Freezing one spin at a time: a lower bound for an open chain of 16 sites in the Hubbard model

The 16 sites have one orbital each, and the 15 bonds are 1–2–…–16. The Hamiltonian is H = −t Σ hᵢⱼ + U Σ nᵢ↑nᵢ↓, where hᵢⱼ = Σσ (c†ᵢσ cⱼσ + h.c.) hops along a bond. Here t = 1 and U = 3, so energies are in units of t.

We bound E₀, the lowest energy of this finite lattice model with eight electrons, from below using only 16×16 matrices.

Bounds are rounded outwards (lower ones down, upper ones up), unless marked “about”. Gaps and percentages come from the printed numbers.

The one-electron levels are ±1.966, ±1.865, ±1.700, ±1.478, ±1.205, ±0.891, ±0.547 and ±0.185, so eight free electrons close a shell below a gap of 0.273. Minimizing the one-body part and the interaction separately gives about −14.02. From above, the best determinant found, which breaks spin symmetry with |n↑ − n↓| up to 0.40, gives −11.139 and a matrix-product state of bond dimension 200 gives E₀ ≤ −12.025, a correlation energy of 0.886.

Every multiplet has a state with four electrons of each spin. Write H = H↑ + H↓, where H↑ has the up spins' one-body terms and half of the interaction. The down electrons don't move in H↑ (a Falicov–Kimball model), so its minimum is found by freezing them on four sites, raising those by 1.5, and filling the lowest four levels. H↓ has the same minimum. There are 1,820 patterns, in 924 symmetry classes, and all were bounded in interval arithmetic in 0.05 s. These are the lowest eight and the highest two. A bond is cut if just one of its ends holds a frozen electron.

frozen on | equivalent patterns | bonds cut | moving electrons there | energy ≥
{1, 2, 15, 16} | 1 | 2 | 0.10 | −6.5474
{1, 2, 3, 16} | 2 | 2 | 0.09 | −6.5363
{1, 2, 12, 16} | 2 | 4 | 0.15 | −6.4943
{1, 2, 6, 16} | 2 | 4 | 0.15 | −6.4920
{1, 2, 9, 16} | 2 | 4 | 0.16 | −6.4870
{1, 5, 6, 16} | 2 | 4 | 0.15 | −6.4819
{1, 8, 9, 16} | 1 | 4 | 0.16 | −6.4747
{1, 2, 5, 16} | 2 | 4 | 0.19 | −6.4565
{2, 4, 13, 15} | 1 | 8 | 0.49 | −5.8764
{3, 6, 8, 14} | 2 | 8 | 0.45 | −5.8656

With {1, 2, 15, 16} frozen, the filled levels are −1.949, −1.799, −1.559 and −1.240, and the next is −0.862. Before rounding, the filled levels add up to the table's first energy, so E₀ ≥ 2×(−6.5474) = −13.0948. That closes 46% of the distance from −14.02 to the upper bound and leaves 121% of the correlation energy.

Nothing yet makes the frozen and the moving electrons share one density, as the two spins do at Sᶻ = 0 in any multiplet. Adding Σ wᵢ(nᵢ↑ − nᵢ↓) to H↑ and subtracting it from H↓ leaves H unchanged, and keeps the halves mirror images. A moving electron now pays wᵢ and a frozen one −wᵢ. The table gives mean densities per spin and site for the pattern above, each rounded on its own, and tuned values of w, with w₁ = 0.

equivalent sites | frozen | moving | trial state | w
1, 16 | 1 | 0.01 | 0.16 | 0
2, 15 | 1 | 0.04 | 0.28 | 0.24
3, 14 | 0 | 0.30 | 0.28 | 0.21
4, 13 | 0 | 0.39 | 0.25 | 0.14
5, 12 | 0 | 0.29 | 0.24 | 0.22
6, 11 | 0 | 0.31 | 0.27 | 0.2
7, 10 | 0 | 0.36 | 0.27 | 0.15
8, 9 | 0 | 0.30 | 0.25 | 0.21

lowest patterns now | bonds cut | filled levels' sum ≥ | Σw over the pattern | energy ≥
{4, 5, 8, 9} | 4 | −5.5383 | 0.78 | −6.3183
{1, 2, 5, 6} | 3 | −5.6560 | 0.66 | −6.3160
{1, 2, 3, 12} | 3 | −5.6442 | 0.67 | −6.3142
{1, 2, 3, 15} | 3 | −5.6225 | 0.69 | −6.3125
{5, 8, 9, 10} | 4 | −5.5219 | 0.79 | −6.3119
{4, 5, 6, 12} | 4 | −5.5314 | 0.78 | −6.3114

So E₀ ≥ 2×(−6.3183) = −12.6366, and the gap shrinks by 43%, to 69% of the correlation energy. For other U and electron numbers N the same steps give:

U | N | a lowest pattern at w = 0 | bonds cut | E₀ ≥ | with tuned w | E₀ ≤ (determinant)
−4 | 8 | {3, 7, 10, 14} | 8 | −22.512 | −22.396 | −20.128
0.5 | 8 | {1, 5, 12, 16} | 6 | −13.719 | −13.569 | −13.491
2 | 8 | {1, 2, 15, 16} | 2 | −13.228 | −12.838 | −11.959
4 | 8 | {1, 2, 15, 16} | 2 | −13.015 | −12.542 | −10.551
8 | 8 | {1, 2, 15, 16} | 2 | −12.874 | −12.423 | −9.837
16 | 8 | {1, 2, 15, 16} | 2 | −12.790 | −12.358 | −9.837
3 | 2 | {1} | 1 | −3.927 | −3.865 | −3.830
3 | 4 | {1, 16} | 2 | −7.609 | −7.440 | −7.042
3 | 6 | {1, 2, 16} | 2 | −10.780 | −10.500 | −9.503
3 | 10 | {1, 4, 5, 13, 16} | 6 | −14.209 | −13.826 | −11.877
3 | 12 | {1, 3, 6, 11, 14, 16} | 10 | −14.202 | −13.887 | −11.670
3 | 14 | {1, 3, 5, 7, 12, 14, 16} | 12 | −13.411 | −13.047 | −10.569